Bazley's bounds for two particles in a one-dimensional trap, with softened dipolar repulsion

Two particles in ℝ have H = ½(p₁² + p₂² + r₁² + r₂²) + V in oscillator units, with V = 5/(8 + r³) at distance r. E is the lowest level with even relative parity (as for bosons) and an unexcited centre of mass.

Bounds are rounded outwards (lower ones down, upper ones up). Gaps come from the printed numbers.

Write the state as f(r) times the free exp(−r²/4). On f, H = 1 + K + V, and means ⟨…⟩ have the weight exp(−r²/2). Here Krᵏ = k rᵏ − k(k − 1) rᵏ⁻², so Kr² = −2 + 2r² and Kr⁴ = −12r² + 4r⁴. ⟨Krᵏ⟩ = 0 and ⟨r⟩ = μ = √(2/π) ≈ 0.7978846 give ⟨r²⟩ = 1, ⟨r³⟩ = 2μ, ⟨r⁴⟩ = 3, ⟨r⁵⟩ = 8μ, ⟨r⁶⟩ = 15, ⟨r⁷⟩ = 48μ, ⟨r⁸⟩ = 105, ⟨r⁹⟩ = 384μ and ⟨r¹¹⟩ = 3840μ.

K has eigenfunctions f₀ = 1, f₁ = 1 − r² and f₂ = 1 − 2r² + (1/3)r⁴, at 0, 2 and 4, and ⟨f₁²⟩ = ⟨1 − 2r² + r⁴⟩ = 1 − 2 + 3 = 2 and ⟨f₂²⟩ = ⟨1 − 4r² + (14/3)r⁴ − (4/3)r⁶ + (1/9)r⁸⟩ = 1 − 4 + 14 − 20 + 35/3 = 8/3. If P projects on the first n, Schwarz's inequality gives Bazley's V ≥ P(PV⁻¹P)⁻¹P. K plus this smaller operator is an n × n matrix with all other levels untouched, so its levels are lower bounds. V⁻¹ = (8 + r³)/5 needs
⟨f₀|8 + r³|f₀⟩ = ⟨8 + r³⟩ = 8 + 2μ
⟨f₀|8 + r³|f₁⟩ = ⟨8 − 8r² + r³ − r⁵⟩ = 8 − 8 + 2μ − 8μ = −6μ
⟨f₁|8 + r³|f₁⟩ = ⟨8 − 16r² + r³ + 8r⁴ − 2r⁵ + r⁷⟩ = 16 + 34μ
⟨f₀|8 + r³|f₂⟩ = ⟨8 − 16r² + r³ + (8/3)r⁴ − 2r⁵ + (1/3)r⁷⟩ = 2μ
⟨f₁|8 + r³|f₂⟩ = ⟨8 − 24r² + r³ + (56/3)r⁴ − 3r⁵ − (8/3)r⁶ + (7/3)r⁷ − (1/3)r⁹⟩ = −38μ
⟨f₂|8 + r³|f₂⟩ = ⟨8 − 32r² + r³ + (112/3)r⁴ − 4r⁵ − (32/3)r⁶ + (14/3)r⁷ + (8/9)r⁸ − (4/3)r⁹ + (1/9)r¹¹⟩ = 64/3 + (326/3)μ.
Normalized, V⁻¹ ≈ [[1.919, −0.6770, 0.1954], [−0.6770, 4.313, −2.626], [0.1954, −2.626, 8.103]], which is inverted before rounding.
n = 1 gives the level 5/(8 + 2μ) ≈ 0.521 < 2, so E − 1 ≥ 0.521.
For n = 2, inverting and adding K gives [[0.5516, 0.0866], [0.0866, 2.2455]], with lowest eigenvalue 1.39855 − √(0.84695² + 0.0866²) ≈ 0.547 < 4, so E − 1 ≥ 0.547.
For n = 3, inverting and adding K gives [[0.554, 0.098, 0.018], [0.098, 2.306, 0.097], [0.018, 0.097, 4.154]], with lowest eigenvalue 0.548 < 6, so E − 1 ≥ 0.548.

Rayleigh–Ritz in the same functions gives upper bounds. Here are the bounds on E − 1, with gaps relative to V's shift of this level, about 0.548.
n | lower | upper | gap
1 | 0.521 | 0.555 | 6.2%
2 | 0.5471 | 0.5486 | 0.27%
4 | 0.54828 | 0.54849 | 0.038%
8 | 0.548448 | 0.548475 | 0.0049%
16 | 0.54847371 | 0.54847402 | 5.7×10⁻⁵%
32 | 0.548473996 | 0.548474016 | 3.6×10⁻⁶%
Inner projections and Rayleigh–Ritz on 12 powers of r, odd ones included (70 ms), give 0.5484740099 ≤ E − 1 ≤ 0.5484740158. Altogether 1.5484740099 ≤ E ≤ 1.5484740158.